Bounds on the charge gap of a C₁₂H₁₂ non-Kekulé diradical with one square in the Hubbard model

The molecule is C₁₂H₁₂, with the SMILES [CH2]C(=C)C=C([CH2])C1=CC(=C)C1=C. Its 12 carbons, numbered in that order, have one π orbital each, and the 12 bonds are 1–2–3, 4–5–6, 7–8–9–10, 11–12, 2–4, 5–7, 7–11 and 9–11. The Hamiltonian is H = −t Σ hᵢⱼ + U Σ nᵢ↑nᵢ↓, where hᵢⱼ = Σσ (c†ᵢσ cⱼσ + h.c.) hops along a bond. Here t = 1 and U = 4, so energies are in units of t.

E(N) is the lowest energy of this finite lattice model with N π electrons and any spin. We bound Δ = E(13) + E(11) − 2E(12), the model's ionization energy less its electron affinity.

Bounds are rounded outwards (lower ones down, upper ones up). Differences and percentages come from the printed numbers.

The Hückel levels are ±2.406, ±1.893, ±1.341, ±0.781, ±0.469 and 0 (twice), so 12 free electrons leave an open shell, with two in the two orbitals at 0. The graph is bipartite, so particle–hole symmetry gives E(13) = E(11) + 4.

energy | N = 11 | N = 12 | N = 13 | second difference
free electrons | −13.780 | −13.780 | −13.780 | 0.000
least interaction energy | 0 | 0 | 4 | 4
best determinant found (upper bounds) | −6.249 | −5.404 | −2.249 | 2.310
Lanczos vector (upper bounds) | −7.507 | −6.425 | −3.507 | 1.836

The Lanczos vectors have spins 1/2, 1 and 1/2. To prove Δ > 0, lower bounds on E(11) and E(13) must add up to more than 2×(−6.425) = −12.850. For each N we minimize ⟨H⟩ over moments for which ⟨A†B⟩ is a positive semidefinite matrix and ⟨A†(Σnᵢ − N)⟩ = 0, averaging over the symmetry (1↔3), and verify the dual solution in interval arithmetic. For N = 11 and 13 every multiplet has a member with total Sᶻ = ½, so that is fixed too. Rung 0 draws A and B from 1, cᵢσ, nᵢ, nᵢ↑nᵢ↓, cᵢ↑cᵢ↓ and the spins Sᵢ, and each later rung adds a family, all together with adjoints, spin-rotated images and i ↔ j.

rung | added | most moments | seconds | E(11) ≥ | E(12) ≥ | E(13) ≥ | Δ ≥ | Δ ≤
0 | – | 758 | 1.4 | −13.780 | −13.780 | −9.780 | −10.710 | 16.546
1 | nᵢ↓cᵢ↑ on the 12 atoms | 1092 | 1.9 | −8.959 | −7.586 | −4.959 | −1.068 | 4.158
2 | Sᶻᵢcⱼ↑ + S⁻ᵢcⱼ↓ on the 12 bonds | 2354 | 13 | −8.226 | −6.900 | −4.226 | 0.398 | 2.786
3 | nᵢcⱼ↑ on the 12 bonds | 4263 | 66 | −8.147 | −6.878 | −4.147 | 0.556 | 2.742

Rung 2 is the first to prove Δ > 0. By the last, 12 electrons are favoured over both 11 and 13 for every chemical potential between −6.425 + 8.147 = 1.722 and −4.147 + 6.425 = 2.278. The last brackets on the three energies are 0.640, 0.453 and 0.640 wide, which makes that on Δ 2.186 wide, or 119% of the trial states' |Δ|.

Rung 2 gives these bounds when it is told less about the sector.

rung 2 with | E(11) ≥ | E(12) ≥ | E(13) ≥ | Δ ≥ | Δ ≤
no condition on Sᶻ | −8.246 | −6.900 | −4.246 | 0.358 | 2.786
only ⟨Σnᵢ⟩ = N | −8.246 | −6.900 | −4.246 | 0.358 | 2.786

These are some of the last rung's uncertified moments, with the symmetry-averaged trial states' in brackets.

moment | N = 11 | N = 12 | N = 13
⟨n₁⟩ | 0.943 (0.933) | 1.000 (1.000) | 1.057 (1.067)
⟨n₂⟩ | 0.898 (0.891) | 1.000 (1.000) | 1.102 (1.109)
⟨n₄⟩ | 0.882 (0.759) | 1.000 (1.000) | 1.118 (1.241)
⟨n₅⟩ | 0.882 (0.830) | 1.000 (1.000) | 1.117 (1.170)
⟨n₆⟩ | 0.929 (0.846) | 1.000 (1.000) | 1.071 (1.154)
⟨n₇⟩ | 0.882 (0.943) | 1.000 (1.000) | 1.118 (1.057)
⟨n₈⟩ | 0.894 (0.946) | 1.000 (1.000) | 1.106 (1.054)
Σ⟨nᵢ↑nᵢ↓⟩ | 0.751 (0.880) | 1.000 (1.074) | 1.750 (1.880)

For other values of U rung 2 gives:

U | E(11) | E(12) | E(13) | Δ ≥ | trial Δ | Δ ≤
1 | [−11.687, −11.574] | [−11.384, −11.280] | [−10.687, −10.574] | 0.186 | 0.412 | 0.620
2 | [−10.179, −9.845] | [−9.499, −9.252] | [−8.179, −7.845] | 0.146 | 0.814 | 1.308
8 | [−6.288, −5.291] | [−4.240, −3.725] | [1.712, 2.709] | 2.874 | 4.868 | 5.898
16 | [−4.875, −3.859] | [−2.294, −1.954] | [11.125, 12.141] | 10.158 | 12.190 | 12.870